Replacing the long-range repulsion in a C₁₀H₁₀ hydrocarbon with one square by a short-range lower bound

The molecule is C₁₀H₁₀, with the SMILES C=CC(=C)C(=C)C1=CC=C1. Its 10 carbons, numbered in that order, have one π orbital each, and the 10 bonds are 1–2–3–4, 5–6, 7–8–9–10, 3–5, 5–7 and 7–10. The Hamiltonian is H = −t Σ hᵢⱼ + U Σ nᵢ↑nᵢ↓ + Σ Vᵢⱼ(nᵢ − 1)(nⱼ − 1), where hᵢⱼ = Σσ (c†ᵢσ cⱼσ + h.c.) hops along a bond. Here t = 2.4 eV and U = 11.26 eV. The geometry is idealized as flat, with bonds of 1.4 Å, regular rings, radial bonds from the rings and 120° angles in the chains; 1–2–3–5, 2–3–5–7 and 3–5–7–8 are trans. The last sum has each pair of atoms once. At r Å apart, Vᵢⱼ is Ohno's form U/√(1 + (Ur/14.4)²) rounded to 0.01 eV, which at the shortest distances gives 7.59 eV at 1.40 Å, 6.11 eV at 1.98 Å and 5.25 eV at 2.425 Å.

E₀ is the lowest energy of this finite Pariser–Parr–Pople model with 10 π electrons. How much of the repulsion can a short-range model keep, while staying below it as an operator?

Bounds are rounded outwards (lower ones down, upper ones up), and the uniform repulsion W is rounded down. Errors come from the printed numbers.

Up to one-body terms the repulsion is ½Σᵢⱼ Vᵢⱼnᵢnⱼ, with Vᵢᵢ = U. Some of its rows are:
atom 1: 11.26, 7.59, 5.25, 4.68, 3.67, 3.28, 2.87, 2.27, 2.13, 2.60
atom 2: 7.59, 11.26, 7.59, 5.25, 5.25, 4.68, 3.67, 2.79, 2.50, 3.08
atom 3: 5.25, 7.59, 11.26, 7.59, 7.59, 5.25, 5.25, 3.60, 3.24, 4.30
atom 4: 4.68, 5.25, 7.59, 11.26, 5.25, 3.67, 4.68, 3.30, 3.31, 4.70
atom 5: 3.67, 5.25, 7.59, 5.25, 11.26, 7.59, 7.59, 4.99, 3.98, 4.99
atom 6: 3.28, 4.68, 5.25, 3.67, 7.59, 11.26, 5.25, 4.30, 3.24, 3.60
atom 7: 2.87, 3.67, 5.25, 4.68, 7.59, 5.25, 11.26, 7.59, 6.11, 7.59
atom 8: 2.27, 2.79, 3.60, 3.30, 4.99, 4.30, 7.59, 11.26, 7.59, 6.11

Put xᵢ = nᵢ − 1, so that Σxᵢ = 0; all eigenvalues below are on such neutral vectors. If V − W is positive semidefinite on them, dropping ½x·(V − W)x can only lower the energy. This is Onsager's argument, and it leaves the repulsion W and a one-body potential. The simpler model's ground state, tried in the full H, also gives an upper bound. A uniform on-site W can be as large as V's least eigenvalue, 1.708 eV, whose charge pattern is (0.08, −0.21, 0.44, −0.14, −0.55, 0.21, 0.49, −0.25, 0.17, −0.23). With W = 1.7 eV, the dropped term's mean in H's numerical ground state is spread over V's eigenvectors as follows.

eigenvalue v | ⟨x²⟩ along it | ½(v − 1.7)⟨x²⟩
1.708 | 0.6011 | 0.002
2.131 | 0.5484 | 0.118
3.017 | 0.5315 | 0.350
4.307 | 0.4885 | 0.637
4.801 | 0.2818 | 0.437
4.883 | 0.3245 | 0.516
7.983 | 0.1795 | 0.564
10.316 | 0.1165 | 0.502
18.396 | 0.0325 | 0.271

A small semidefinite program then chooses, for each of three ranges, a W that is positive semidefinite on neutral vectors and makes that mean nearly least, and V − W ⪰ 0 is checked exactly after rounding. The table has each entry where some W isn't 0.

atom or pair | V | W on-site | W up to one bond | W up to two bonds
1 | 11.26 | 4.85 | 6.42 | 6.82
2 | 11.26 | 0.86 | 4.87 | 3.72
3 | 11.26 | 1.18 | 3.70 | 5.59
4 | 11.26 | 3.73 | 4.77 | 4.56
5 | 11.26 | 0.42 | 3.72 | 6.05
6 | 11.26 | 5.35 | 6.12 | 6.63
7 | 11.26 | 1.81 | 3.14 | 5.66
8 | 11.26 | 1.07 | 4.13 | 5.21
9 | 11.26 | 3.20 | 6.08 | 6.93
10 | 11.26 | 1.66 | 4.73 | 5.46
1–2 | 7.59 | 0 | 2.26 | 1.85
2–3 | 7.59 | 0 | 1.27 | 1.64
3–4 | 7.59 | 0 | 1.10 | 1.66
3–5 | 7.59 | 0 | 0.92 | 2.72
5–6 | 7.59 | 0 | 1.67 | 2.81
5–7 | 7.59 | 0 | 1.02 | 2.58
7–8 | 7.59 | 0 | 0.35 | 2.20
7–10 | 7.59 | 0 | 0.88 | 2.05
8–9 | 7.59 | 0 | 1.65 | 2.61
9–10 | 7.59 | 0 | 2.07 | 2.82
1–3 | 5.25 | 0 | 0 | 0.72
2–4 | 5.25 | 0 | 0 | −0.66
2–5 | 5.25 | 0 | 0 | 0.36
3–6 | 5.25 | 0 | 0 | 1.02
3–7 | 5.25 | 0 | 0 | 0.67
4–5 | 5.25 | 0 | 0 | 0.63
5–8 | 4.99 | 0 | 0 | 0.13
5–10 | 4.99 | 0 | 0 | 0.38
6–7 | 5.25 | 0 | 0 | 1.03
7–9 | 6.11 | 0 | 0 | 1.51
8–10 | 6.11 | 0 | 0 | 0.79

Each interacting model's energy is certified by Barta's inequality in Lieb's cone of spin-reflection-positive states, in about 0.4 s. The best determinant found, which breaks spin symmetry with |n↑ − n↓| up to 0.65, gives −18.535 eV, which is 1.280 eV above the last row's upper bound. Errors are measured from that bound, as shares of this correlation energy.

W | largest eigenvalue of V − W | dropped term's mean in H's state | Σ⟨nᵢ↑nᵢ↓⟩ in the simpler model | E₀ ≥ | E₀ ≤ | lower bound's error
none (Hartree) | 18.40 | 6.036 | degenerate | −27.492 | – | 600%
uniform on-site | 16.70 | 3.397 | 1.97 | −23.873 | −18.955 | 317%
on-site | 16.24 | 2.453 | 1.81 | −22.730 | −19.211 | 228%
up to one bond | 11.01 | 0.859 | 1.64 | −20.748 | −19.728 | 73%
up to two bonds | 8.80 | 0.534 | 1.61 | −20.383 | −19.777 | 44%
all of V | 0.00 | 0.000 | 1.55 | −19.816 | −19.815 | –

Cutting V off in the fluctuations x, while keeping the one-body potential, isn't safe. Taking U alone or U and the bonds' Vᵢⱼ as W leaves least eigenvalues of −9.55 and −10.49 eV in V − W, and gives energies of about −11.827 and −28.550 eV, the first of which is above E₀.